A lower bound worked in full for the 1-methylvinyl radical (CH₃CCH₂) with its H1–C1–C2–C3 dihedral at 70°, (3e, 3o)

The model geometry is Cs, with these bond lengths in Å: C1–C2 1.32; C2–C3 1.47; C1–H1 1.10; C1–H2 1.09; C3–H3, C3–H5 1.10; C3–H4 1.10. Angles: C1–C2–C3 141°, H4–C3–C2 111°, H3–C3–C2 111°, H1–C1–C2 122°, H2–C1–C2 122°. Dihedrals: H3–C3–C2–C1 120°, C1–C2–C3–H4 0°, H1–C1–C2–C3 0°, H2–C1–C2–C3 180°. From there the two halves turn rigidly about C1–C2, until the dihedral H1–C1–C2–C3 is 70°. H is the Coulomb Hamiltonian of 3 electrons in the 3 natural orbitals of a doublet CASSCF/def2-SVP solution, with 10 inner orbitals kept full.

Orbitals (main atomic weights):
1: π(C1–C2); C1 2p 48%, C2 2p 43%
2: on C2; C2 2p 85%
3: π*(C1–C2); C1 2p 49%, C2 2p 41%

With E_pq = Σ_σ a†_pσ a_qσ, and leaving out the constant energy of the nuclei and inner orbitals, H = Σ h_pq E_pq + ½ Σ (pq|rs)(E_pq E_rs − δ_qr E_ps). The integrals below, rounded to whole millihartrees (mEh), define this finite model, whose lower bounds say nothing about the continuum. Those not related to them by permutation symmetry are zero.
h₁₁ = −1239, h₂₂ = −1128, h₃₃ = −977, h₁₂ = 21, h₁₃ = 99, h₂₃ = −1
(11|11) = 460, (22|22) = 524, (33|33) = 483, (11|22) = 407, (11|33) = 462, (22|33) = 412
(12|12) = 23, (13|13) = 145, (23|23) = 19
(11|12) = −1, (11|13) = −18, (11|23) = 5, (12|13) = 14, (12|22) = −18, (12|23) = −17, (13|22) = −90, (13|23) = 3, (13|33) = −21, (22|23) = −1, (23|33) = 4

Enclose its lowest doublet energy E by a trial state and a certificate short enough to check.

Energy bounds are rounded outwards (lower ones down, upper ones up), and floors on eigenvalues and the certificate's constant are rounded down. Gaps come from the printed energies.

The determinant Φ with occupations |210⟩ has E₀ = 2h₁₁ + h₂₂ + (11|11) + 2(11|22) − (12|12) = −2355. These orthogonal functions have its spin:
E₃₁²Φ/2, with coupling to Φ (13|13) = 145, lies −2h₁₁ + 2h₃₃ − (11|11) + (33|33) − 2(11|22) + 2(22|33) + (12|12) − (23|23) = 561 above it
E₂₁E₃₂Φ, with squared norm 2 and coupling to Φ −h₁₃ − (11|13) + 2(12|23) − (13|22) = −25
On Φ and these, H − E₀ has the lower triangle [0; 145, 561; −25, 29, 466]. The coefficients 1, −0.25, 0.06 give E ≤ −2355 − 39.6299/1.0697 ≤ −2392.04. Full CI, which is numerically exact, gives E ≤ −2393.826, so the correlation energy E₀ − E is 38.826 mEh.

On 3 electrons, H is a sum over pairs of K = (h + h′)/2 + v, where h and h′ act on the pair's two electrons and v is their repulsion. A doublet has on average 1.5 singlet and 1.5 triplet pairs. Each costs at least K's lowest eigenvalue for its spin (the D condition). The normalized pair 11 has 2×(−1239)/2 + 460 = −779.0, and 12 has (−1239 − 1128)/2 + 407 ± 23. Here are K's blocks, as rounded lower triangles, each with a floor on its eigenvalues that was proved by exact elimination.
Singlet 11, 12, 13, 22, 23, 33: [−779.0; 13.4, −753.5; 44.5, 18.5, −501.0; 23.0, −10.6, −24.0, −604.0; 19.8, −57.5, 13.5, −2.1, −621.5; 145.0, 4.2, 40.3, 19.0, 4.9, −494.0] ≥ −846.5
Triplet 12, 13, 23: [−799.5; −9.5, −791.0; 23.5, 7.5, −659.5] ≥ −809.5
So E ≥ −1.5×846.5 − 1.5×809.5 = −2484.0, a gap of 232% of the correlation energy.

Holes give the Q condition. The full shell has the Fock elements F₁₁ = −1239 + 460 + 2×407 − 23 + 2×462 − 145 = 791, F₂₂ = −1128 + 524 + 2×407 − 23 + 2×412 − 19 = 992, F₃₃ = −977 + 483 + 2×462 − 145 + 2×412 − 19 = 1090, F₁₂ = −1, F₁₃ = −103 and F₂₃ = −2, and the energy tr(h + F) = −471. Its 3 holes have −F for h and the same repulsion, and form 1.5 singlet and 1.5 triplet pairs.
Singlet 11, 12, 13, 22, 23, 33: [−331.0; −0.7, −461.5; 47.4, 20.0, −333.5; 23.0, −24.7, −24.0, −468.0; 19.8, −55.5, 3.5, 0, −610.0; 145.0, 4.2, 43.1, 19.0, 7.1, −607.0] ≥ −671.2
Triplet 12, 13, 23: [−507.5; −8.0, −623.5; 21.5, −2.5, −648.0] ≥ −651.3
So E ≥ −471 − 1.5×671.2 − 1.5×651.3 ≥ −2454.8, a gap of 157%.

Subtracting squares first does better. Let γ_pq = ⟨E_pq⟩ and Γ_pq,rs = Σ_στ ⟨a†_pσ a†_qτ a_sτ a_rσ⟩ = Γ_qp,sr = Γ_rs,pq in a real state, so that ⟨H⟩ = Σ h_pq γ_pq + ½ Σ (pr|qs) Γ_pq,rs. ‖B‖² is ⟨B†B⟩ summed over any spin components, P†_pq = a†_p↑a†_q↓ + a†_q↑a†_p↓ (one term if p = q), and σ_pq = a†_p σ a_q with Pauli's matrices.
s₁ = ‖P†₁₃ + 0.39P†₁₁ + 0.11P†₃₃ + 0.09P†₁₂‖² = 2.1804 − 1.1602γ₁₁ − 0.0081γ₂₂ − 1.0121γ₃₃ − 0.0702γ₁₂ − γ₁₃ − 0.18γ₂₃ + 0.07605Γ₁₁,₁₁ + 0.0081Γ₁₂,₁₂ + 0.0081Γ₁₂,₂₁ + Γ₁₃,₁₃ + Γ₁₃,₃₁ + 0.00605Γ₃₃,₃₃ + 0.0702Γ₁₁,₁₂ + 0.78Γ₁₁,₁₃ + 0.0429Γ₁₁,₃₃ + 0.18Γ₁₂,₁₃ + 0.18Γ₁₂,₃₁ + 0.0198Γ₁₂,₃₃ + 0.22Γ₁₃,₃₃
s₂ = ‖σ₁₃ − 0.24σ₃₁ + 0.12σ₂₂ − 0.04σ₂₁‖² = 0.1776γ₁₁ + 0.0432γ₂₂ + 3γ₃₃ − 0.0288γ₁₂ − 0.0032Γ₁₂,₁₂ − 0.0016Γ₁₂,₂₁ − 2.1152Γ₁₃,₁₃ − 1.0576Γ₁₃,₃₁ − 0.0432Γ₂₂,₂₂ + 0.24Γ₁₁,₂₃ + 1.44Γ₁₁,₃₃ − 0.0384Γ₁₂,₁₃ + 0.0288Γ₁₂,₂₂ − 0.3648Γ₁₂,₂₃ − 0.0192Γ₁₂,₃₁ − 0.1824Γ₁₂,₃₂
s₃ = ‖P†₂₂ − 0.46P†₁₂ + 0.13P†₂₃‖² = 1.457 − 0.2116γ₁₁ − 1.2285γ₂₂ − 0.0169γ₃₃ + 0.92γ₁₂ + 0.1196γ₁₃ − 0.26γ₂₃ + 0.2116Γ₁₂,₁₂ + 0.2116Γ₁₂,₂₁ + 0.5Γ₂₂,₂₂ + 0.0169Γ₂₃,₂₃ + 0.0169Γ₂₃,₃₂ − 0.92Γ₁₂,₂₂ − 0.1196Γ₁₂,₂₃ − 0.1196Γ₁₂,₃₂ + 0.26Γ₂₂,₂₃
s₄ = ‖P†₁₁ + 0.96P†₂₂ + 0.25P†₃₃‖² = 1.9841 − γ₁₁ − 0.9216γ₂₂ − 0.0625γ₃₃ + 0.5Γ₁₁,₁₁ + 0.4608Γ₂₂,₂₂ + 0.03125Γ₃₃,₃₃ + 0.96Γ₁₁,₂₂ + 0.25Γ₁₁,₃₃ + 0.24Γ₂₂,₃₃

In ⟨H⟩ − 129s₁ − 82.7s₂ − 31.9s₃ − 18.5s₄, these coefficients change:
constant: −2.1804×129 − 1.457×31.9 − 1.9841×18.5 ≥ −364.46
γ₁₁: −1239 + 1.1602×129 − 0.1776×82.7 + 0.2116×31.9 + 18.5 ≈ −1078.77
γ₂₂: −1128 + 0.0081×129 − 0.0432×82.7 + 1.2285×31.9 + 0.9216×18.5 ≈ −1074.29
γ₃₃: −977 + 1.0121×129 − 3×82.7 + 0.0169×31.9 + 0.0625×18.5 ≈ −1092.84
γ₁₂: 42 + 0.0702×129 + 0.0288×82.7 − 0.92×31.9 ≈ 24.09
γ₁₃: 198 + 129 − 0.1196×31.9 ≈ 323.18
γ₂₃: −2 + 0.18×129 + 0.26×31.9 ≈ 29.51
Γ₁₁,₁₁: 230 − 0.07605×129 − 0.5×18.5 ≈ 210.94
Γ₁₂,₁₂: 407 − 0.0081×129 + 0.0032×82.7 − 0.2116×31.9 ≈ 399.47
Γ₁₂,₂₁: 23 − 0.0081×129 + 0.0016×82.7 − 0.2116×31.9 ≈ 15.34
Γ₁₃,₁₃: 462 − 129 + 2.1152×82.7 ≈ 507.93
Γ₁₃,₃₁: 145 − 129 + 1.0576×82.7 ≈ 103.46
Γ₂₂,₂₂: 262 + 0.0432×82.7 − 0.5×31.9 − 0.4608×18.5 ≈ 241.1
Γ₂₃,₂₃: 412 − 0.0169×31.9 ≈ 411.46
Γ₂₃,₃₂: 19 − 0.0169×31.9 ≈ 18.46
Γ₃₃,₃₃: 241.5 − 0.00605×129 − 0.03125×18.5 ≈ 240.14
Γ₁₁,₁₂: −2 − 0.0702×129 ≈ −11.06
Γ₁₁,₁₃: −36 − 0.78×129 = −136.62
Γ₁₁,₂₂: 23 − 0.96×18.5 = 5.24
Γ₁₁,₂₃: 28 − 0.24×82.7 ≈ 8.15
Γ₁₁,₃₃: 145 − 0.0429×129 − 1.44×82.7 − 0.25×18.5 ≈ 15.75
Γ₁₂,₁₃: 10 − 0.18×129 + 0.0384×82.7 ≈ −10.04
Γ₁₂,₂₂: −36 − 0.0288×82.7 + 0.92×31.9 ≈ −9.03
Γ₁₂,₂₃: −34 + 0.3648×82.7 + 0.1196×31.9 ≈ −0.02
Γ₁₂,₃₁: 28 − 0.18×129 + 0.0192×82.7 ≈ 6.37
Γ₁₂,₃₂: −180 + 0.1824×82.7 + 0.1196×31.9 ≈ −161.1
Γ₁₂,₃₃: 6 − 0.0198×129 ≈ 3.45
Γ₁₃,₃₃: −42 − 0.22×129 = −70.38
Γ₂₂,₂₃: −2 − 0.26×31.9 ≈ −10.29
Γ₂₂,₃₃: 19 − 0.24×18.5 = 14.56
Sharing each, unrounded, among its equal moments gives new integrals, and a new K.
Singlet 11, 12, 13, 22, 23, 33: [−656.89; 0.70, −661.72; 17.66, 5.54, −474.42; 5.24, 2.13, −24.04, −592.09; 5.76, 0.24, 9.02, 3.16, −653.64; 15.75, 2.44, 64.50, 14.56, 16.09, −612.56] ≥ −662.06
Triplet 12, 13, 23: [−692.40; −0.83, −681.34; −0.25, 3.02, −690.57] ≥ −692.47
So E ≥ −364.46 − 1.5×662.06 − 1.5×692.47 ≥ −2396.26, a gap of 6.3%, and with the short trial state −2396.26 ≤ E ≤ −2392.04.

What each square buys, with the weights optimized afresh each time:
square | E ≥ with those up to it | E ≥ with all but it
s₁ | −2438.5 | −2479.2
s₂ | −2423.8 | −2434.2
s₃ | −2404.6 | −2412.4
s₄ | −2396.3 | −2404.6

A semidefinite program over all squares of aa, a†a† and a†a (DQG) certifies −2394.877 (a gap of 2.7%, in 0.01 s). Adding T1 and T2′, the sums of two squares of cubic operators whose three-electron terms cancel, gives −2393.827 (exact but for rounding).